Two-orbital bosons with pair exchange on the zigzag chain at filling 2

Each site of the infinite zigzag chain (short bonds join i to i + 1, and long bonds i to i + 2) holds any number of bosons a and b, with n = n_a + n_b. A site has 2 short bonds and 2 long bonds.
H = −Σ_short K_ij − ½ Σ_long K_ij + Σ u_i, with K_ij = a_i†a_j + b_i†b_j + h.c. and u = (33/2)n(n − 1) − (3/2)(a†² + b†²)(a² + b²).
Bound e, the lowest energy per site at mean density ⟨n⟩ = 2.

Bounds and percentage ranges are rounded outwards (lower ends down, upper ends up). Gaps and other percentages come from the printed numbers.

Anderson's bound writes H as a sum of overlapping cluster Hamiltonians h, each at least its lowest level. A chemical potential handles the density: replacing u by v = u − 30n shifts e by −60. Each h conserves N = Σ n, so small N can be diagonalized (levels at or near the minimum are rounded down, to certified floors). For the tail of large N, h is bounded by a sum of one-site floors, since ±K_ij ≤ n_i + n_j, and (a†² + b†²)(a² + b²) ≤ n² gives u ≥ −(33/2)n + 15n².
A short bond has h = −K₁₂ + (1/3)(v₁ + v₂). For N = 0…4 the lowest levels are 0, −11, −20.424, −22.692, −22.7409. For whole n the floor is 5n² − 16.5n ≥ 8n − 29 on each end, so h ≥ 8N − 58, which is at least −18 from N = 5 on.
A long bond has 1/2 times the h of a short bond.
So e ≥ 60 − 22.7409 − 11.3705 ≥ 25.888.

Trial states bound e from above. The best Gutzwiller product of one-site states that was found has n = 2. On-site energy 27 and hopping 0 give, allowing 0.001 for rounding errors, e ≤ 27.001. Products of clusters of 2 sites, holding 1/2 of the short bonds, give 26.879. A pair gas starts from n = 2 everywhere, each site in its lowest state, with energy 27. Exciting a bond to the normalized first-order correction to its two sites costs Δ = 33, with matrix element τ = 2√2 and √2 on short and long bonds. Let ψ be the square root of a distribution that excites disjoint bonds with weight y² each, y = 0.083 and 0.041. As ψ ≥ 0 and no off-diagonal element of H is positive, other hops can be dropped, and a bond that is excited with probability w adds at most w(Δ − 2τ/y). The monomer–dimer recursion gives w ≥ 0.006706 and 0.001628. With 1 and 1 bonds per site that adds at most −0.294, so e ≤ 26.706. Matrix-product states of bond dimension 2, 4 and 8 give 26.913, 26.748 and 26.665.

In the table, a cluster's bonds first have equal weights within a class, each with its share of its ends. Then each u, n and bond gets its own weight. The chemical potential is optimized for every entry. Sectors up to the listed N are certified one by one, on symmetric states, which hold the lowest level by Perron–Frobenius. Gaps from the reweighted bounds to 26.665 are relative to T = 0.713, the size of the hopping energy in the matrix-product state.
clusters | sites | N ≤ | states in the largest sector | e ≥ (equal) | e ≥ (reweighted) | gap | seconds
bonds | 2, 2 | 18 | 670 | 25.888 | 25.888 | 109% | 0.6
pairs of adjacent bonds of one class | 3, 3 | 9 | 1036 | 26.249 | 26.361 | 43% | 0.6
triangles | 3 | 9 | 1036 | 26.365 | 26.365 | 42% | 0.2
two triangles on one bond | 4 | 12 | 25236 | 26.507 | 26.552 | 16% | 13

Once averaged over the lattice's symmetries, a state has the same ⟨n⟩, ⟨u⟩ and ⟨K⟩ throughout each class, and reweighting exploits that. The optimum of the equally weighted two triangles on one bond has these uncertified averages:
part | averages | its best share of the class's u or K
α: 2 sites of degree 2 | ⟨n⟩ = 2.00, ⟨u⟩ = 27.529 | 0.09
β: 2 sites of degree 3 | ⟨n⟩ = 2.00, ⟨u⟩ = 27.588 | 0.91
2 short bonds α–β | ⟨K⟩ = 0.77 | 0.50
2 long bonds α–β | ⟨K⟩ = 0.64 | 1.00
1 short bond β–β | ⟨K⟩ = 0.72 | 0.50
After reweighting, ⟨u⟩ = 27.555 on sites, ⟨K⟩ = 0.67 on short bonds and ⟨K⟩ = 0.67 on long bonds. Leaving the weights of n, of u or of the bonds unoptimized gives 26.514, 26.508 or 26.532. With all weights free, also making equivalent sites agree on every P(n) up to n = 5 adds nothing visible. At the reweighted optimum (26.552) the 4-site cluster has N = 8, and P(n) ≈ <0.001, 0.016, 0.968, 0.016, <0.001, … on a site of degree 3, against <0.001, 0.011, 0.978, 0.011, <0.001, … in the matrix-product state. Thus 26.552 ≤ e ≤ 26.665, and the Gutzwiller bound is too high by 47% to 63% of T.

With the hopping scaled by s, using reweighted triangles:
s | e ≥ | Gutzwiller e ≤
1/4 | 26.964 | 27.001
1/2 | 26.853 | 27.001
3/4 | 26.657 | 27.001
5/4 | 25.966 | 27.001
3/2 | 25.450 | 27.001
2 | 24.054 | 26.678
As e is concave in s, the true hopping energy at s = 1 is at least (25.45 − 26.665)/0.5 = −2.43 and at most (26.665 − 26.964)/0.75 < −0.398.